Torsional levels of imidazole-2-carbaldehyde

Let φ be the N(also bonded to C and H)–C–C–O dihedral angle of imidazole-2-carbaldehyde (SMILES O=Cc1ncc[nH]1). In cm⁻¹, on 2π-periodic functions,

H = −(d/dφ)F(d/dφ) + V, F = 2.04 − 0.07 cos φ + 0.1 cos 2φ,
V = 3052 − 1100 cos φ − 1886 cos 2φ − 66 cos 3φ.

V was fitted to MP2/def2-TZVP energies along a relaxed scan (rms error 4 cm⁻¹), and F to the inverse reduced moment of inertia; the rounded numbers define H. Let E₀ < E₁ < … be the levels whose states are even in φ. Bound the ground level E₀ and the spacings above it, and find what they prove about the shape of imidazole-2-carbaldehyde. All claims are about this model, not about experiment.

Bounds, including derived ones, the tabulated min U and any figure marked "at least", are rounded outwards (lower ones down, upper ones up). Percentages come from the printed numbers.

Between 0° and 180°, V peaks at 97° (4992.4). The well at 0° has V = 0.000 and V″ = 9238.00, so its harmonic quantum is √(2·2.07000·9238.00) = 195.564 and its harmonic ground level 97.782. The well at 180° has V = 2332.000 and V″ = 5850.00, so its harmonic quantum is √(2·2.21000·5850.00) = 160.801 and its harmonic ground level 2412.401.

For any S(φ), Barta's inequality with exp S gives E₀ ≥ min U, where U = V − (FS′)′ − FS′². A cosine series S makes U a polynomial in cos φ, whose minimum is checked by Sturm's theorem.

S = 46.91 cos φ gives U ≈ 862.4546 − 968.1395 cos φ + 245.2480 cos 2φ − 97.4731 cos 3φ + 55.0137 cos 4φ, with the minimum 97.0624 at 6°.

S = 49.993 cos φ − 0.7666 cos 2φ gives a U with the minima 97.1295 at 6° and 97.1342 at 86°.

S = 49.3696793 cos φ − 0.3993437 cos 2φ − 0.093528924 cos 3φ gives a U with the minima 97.146226 at 0° and 97.146226 at 10°.

cosines in S | best min U found | distance to the upper bound 97.146231, relative to the zero-point energy 97.1 | time
1 | 97.062 | 0.087% | 80 ms
2 | 97.129 | 0.018% | 100 ms
3 | 97.146226 | 5.1×10⁻⁶% | 200 ms

Excited levels need another argument. Keep cos mφ for m ≤ M. Within the omitted waves H ≥ 1.93m², and only the first 3 of them couple back, so a finite matrix bounds every level from below. That floor passes E₇ only from m ≈ √(2412/1.93) = 35.4. The upper ends are Ritz values, and the results after this table use M = 56. Rows that would repeat the one above are left out.

M | E₀ | E₇ | time
16 | [−98, 99] | [851, 3103] | 10 ms
24 | [97.1418, 97.1475] | [1513, 2726] | 20 ms
32 | [97.146229, 97.146231] | [2084, 2412] | 30 ms
40 | [97.146230, 97.146231] | [2411.662943, 2411.662944] | 40 ms

In this table Barta's bound with 3 cosines is passed at M = 32. The lowest harmonic level, 97.782, is too high by at least 0.63.

With E₁ in [481.5711, 481.5712], the spacing E₁ − E₀ is 384.42 to 384.43. The same truncation works in the other sector, where the bounds are subtracted before rounding. Among sin mφ, the lowest level is 193.33 to 193.34 above E₀. E₀ is about 4895.3 below the lowest peak, at 97°.

Which levels belong to the well at 180°? A Ritz vector's residual, over the certified distance to the neighbouring levels, bounds the error in any probability (Davis–Kahan), here by 2×10⁻⁶. The weights from 97° to 180°, with its symmetric images, are:

level | energy | weight
E₀ | [97.146230, 97.146231] | ≤ 0.001
E₁ | [481.5711, 481.5712] | ≤ 0.001
E₂ | [856.8934, 856.8935] | ≤ 0.001
E₃ | [1222.8998, 1222.8999] | ≤ 0.001
E₄ | [1579.3490, 1579.3491] | ≤ 0.001
E₅ | [1925.9662, 1925.9663] | ≤ 0.001
E₆ | [2262.4354, 2262.4355] | ≤ 0.001
E₇ | [2411.662943, 2411.662944] | ≥ 0.999

So E₇ is the first of these levels to lie mostly in that range, and it is below the well's rim, 4992.4. That conformer of imidazole-2-carbaldehyde is 2314.5 to 2314.6 cm⁻¹ above the ground level. Against the well at 0°, the minima alone would say 2332.00, and the harmonic levels 2314.62.

Gaps and ratios use the printed bounds unless stated. Intermediate decimals and uncertified values are each rounded from full precision.